Weighted clusters for the spin-1/2 Heisenberg model on the CdSO₄ net, J = (1, 1)

Spins 1/2 sit on the infinite CdSO₄ net (layers of parallel chains, stacked crosswise). Its 3D cell has two sites (A1, A2), and A1(1,0,0) is A1 shifted by (1,0,0) cells. Each cell's four bonds form two symmetry classes:
class 1, J₁ = 1: A1–A1(1,0,0), A2–A2(0,1,0) (making chains)
class 2, J₂ = 1: A1–A2, A1–A2(0,0,1) (making chains)
H = Σ J Sᵢ·Sⱼ counts each bond once, with ħ = 1. Bound the ground-state energy per site, e.

Bounds are rounded outwards (lower ones down, upper ones up), and a tiny safety margin can shift even round values. Unless stated otherwise, gaps and percentages come from the printed numbers.

Let c₁, c₂ be the means of ⟨S·S⟩ over each class. Then e = c₁ + c₂. Adding angular momenta shows 2c₁ + 2c₂ ≥ −3/2 on a four-arm star (A1, A2, A1(1,0,0), A1(−1,0,0), A2(0,0,1)). Multiplying by 0.5 gives e ≥ −0.7500.

Any state bounds e from above. These repeat a unit along the given cell vectors, perhaps with commuting or disjoint gates on top, so that interval arithmetic can evaluate them on the infinite lattice.
optimized unit | repeated by | e ≤
four unentangled spins | (1,1,0) (1,−1,0) (0,0,1) | −0.5 + 10⁻⁶
four spins with 8 commuting gates exp(−iθSᶻSᶻ), one a bond, in local axes | (1,1,0) (1,−1,0) (0,0,1) | −0.6394
one 16-site cluster | (2,0,0) (0,2,1) (0,2,−1) | −0.5989
one 16-site cluster joined by four 4-site gates | (2,0,0) (0,2,1) (0,2,−1) | −0.6419

For Anderson's cluster bound, spread one cell's total couplings, 2 for c₁ and 2 for c₂, over the matching terms in a cluster, to make an operator W. Averaged over its symmetry copies, ⟨W⟩ = 2e in the ground state, so e ≥ λ/2 for its lowest eigenvalue λ. The weights can be tuned, and other terms added with weights that cancel over equivalent places, since neither changes that average. These are six of 44 clusters tried with tuned weights, each the best trade-off of bound and simplicity in its size range, except IV, picked as a weaker contrast:
I, A1 with its four neighbours: A1, A1(1,0,0), A1(−1,0,0), A2, A2(0,0,1)
II, a hexagon with two of its twelve neighbours: A1, A2, A1(0,0,−1), A1(1,0,−1), A2(1,0,0), A1(1,0,0), A2(0,1,0), A2(0,−1,0)
III, A1 with its four neighbours and six further sites: A1, A1(1,0,0), A1(−1,0,0), A2, A2(0,0,1), A1(0,0,1), A1(0,0,−1), A2(0,1,0), A2(0,−1,0), A2(0,1,1), A2(0,−1,1)
IV, an octagon with four of its 16 neighbours: A1, A2, A2(0,1,0), A1(0,1,0), A1(1,1,0), A2(1,1,1), A2(1,0,1), A1(1,0,0), A2(1,0,0), A2(0,0,1), A2(1,1,0), A2(0,1,1)
V, A1 with its four neighbours and eight further sites: A1, A1(1,0,0), A1(−1,0,0), A2, A2(0,0,1), A1(0,0,1), A1(0,0,−1), A1(2,0,0), A1(−2,0,0), A2(1,0,0), A2(−1,0,0), A2(1,0,1), A2(−1,0,1)
VI, A1 with its four neighbours and ten further sites: A1, A1(1,0,0), A1(−1,0,0), A2, A2(0,0,1), A1(0,0,1), A1(0,0,−1), A1(2,0,0), A1(−2,0,0), A2(0,1,0), A2(0,−1,0), A2(0,1,1), A2(0,−1,1), A1(0,1,0), A1(0,−1,0)

The table has certified lower bounds on e, with the number of free weights in brackets. The gap is from a row's best bound to the best trial state's energy, relative to that energy's magnitude, 0.6419.
cluster | sites | bonds by class | equal weights | tuned weights | added pair terms | added four-site terms | gap | seconds
I | 5 | 2+2 | −0.7501 | none free | none free | none free | 17% | <0.1
II | 8 | 4+4 | −0.8219 | −0.7492 (2) | −0.7395 (5) | −0.7394 (13) | 15% | 0.3
III | 11 | 6+4 | −0.7475 | −0.7262 (2) | −0.7132 (8) | −0.7128 (46) | 11% | 2
IV | 12 | 6+8 | −0.8614 | −0.8390 (1) | −0.8345 (4) | −0.8316 (32) | 30% | 2
V | 13 | 4+8 | −0.7883 | −0.7196 (3) | −0.6993 (10) | −0.6988 (61) | 8.9% | 15
VI | 15 | 8+8 | −0.8118 | −0.7184 (4) | −0.6975 (14) | not run | 8.7% | 8
On VI, tuned weights close 55% of the gap from −0.8118 and added pair terms 12%. The 11 sites of III beat the 12 of IV by 0.1188.

Number the sites of V from 1 to 13. Each row's terms share its weight evenly.
for | terms | equal weight | mean in a ground state of that W | tuned weight
c₁ | 1–2, 1–3 | 1 | −0.331 | 1.5
c₁ | 2–8, 3–9 | 1 | −0.515 | 0.5
c₂ | 1–4, 1–5 | 0.5 | −0.229 | 0.9
c₂ | 2–10, 2–12, 3–11, 3–13 | 1 | −0.281 | 1
c₂ | 4–7, 5–6 | 0.5 | −0.669 | 0.1
Equal weights let c₂ be −0.669 on 4–7 but −0.229 on the equivalent 1–4. Tuning gives these two terms the weights 0.050 and 0.45, and both means become −0.354 in a mixture of the tuned W's lowest states. For total Sᶻ = 1/2, 3/2, 5/2, 7/2, 9/2, W's lowest levels are −1.4395, −1.4395, −1.4395, −1.3225, −1.0993, and no other sector goes below the least of them. With these rounded weights, interval Cholesky factorization proves W ≥ −1.4395, so e ≥ −0.7198. The table's −0.7196 comes from a separate certificate, with the weights tuned to seven decimals.

That optimum still tells apart operators that the lattice makes equivalent. Added terms equalize the sets (a) and (b) in turn, each the best of up to four tried, using five of the seven further free weights.
set | added terms | mean just before its turn | weight
(a) | S·S on 1–6, 1–7 | 0.176 | −0.52
(a) | S·S on 4–5 | 0.238 | 0.28
(a) | S·S on 10–12, 11–13 | 0.250 | 0.24
(b) | S·S on 1–10, 1–11, 1–12, 1–13 | 0.202 | −0.67
(b) | S·S on 2–4, 2–5, 3–4, 3–5 | 0.215 | 0.21
(b) | S·S on 6–12, 6–13, 7–10, 7–11 | 0.227 | 0.1
(b) | S·S on 8–10, 8–12, 9–11, 9–13 | 0.240 | 0.36
The five earlier weights are now 1.52, 0.48, 1.12, 0.86, 0.02. With this rounding, W ≥ −1.3991, so e ≥ −0.6996, a gain of 0.0202. With unrounded weights, the two steps bring 68% and 32% of the gain. The table's −0.6993 comes from a separate certificate, with all ten free weights tuned to seven decimals.

The best lower bound is the table's entry for VI with added pair terms, whose certificate isn't printed. So −0.6975 ≤ e ≤ −0.6419, which is 0.1419 to 0.1975 below the unentangled state's −0.5. Quantum Monte Carlo on 1200 sites at temperature 1/40 gives an uncertified −0.6547 ± 0.0001, 77% of the way from the lower bound to the upper.
uncertified mean | optimum of cluster VI | best trial state | difference × coefficient in e
c₁ | −0.3515 | −0.3307 | 0.0208
c₂ | −0.3460 | −0.3113 | 0.0347
The last column adds up to 0.0555, which differs from cluster VI's gap of 0.0556 owing to rounding.

Retuning cluster V, without added terms, at other values of J₂ gives these bounds, beside its uncertified means:
J₂ | e ≥ | c₁ | c₂
0.25 | −0.5024 | −0.45 | −0.20
0.5 | −0.5615 | −0.43 | −0.27
0.75 | −0.6353 | −0.40 | −0.32
1.25 | −0.8116 | −0.34 | −0.38
1.5 | −0.9094 | −0.31 | −0.40
2 | −1.1165 | −0.27 | −0.43
Used as a trial state at another J₂, the original ground state has energy e + (c₂)(J₂ − 1), which can't be below that row's bound. Since e ≤ −0.6419, J₂ = 2 gives c₂ ≥ (−1.1165 + 0.6419)/1 ≥ −0.475 and J₂ = 0.25 gives c₂ ≤ (−0.5024 + 0.6419)/(−0.75) ≤ −0.186.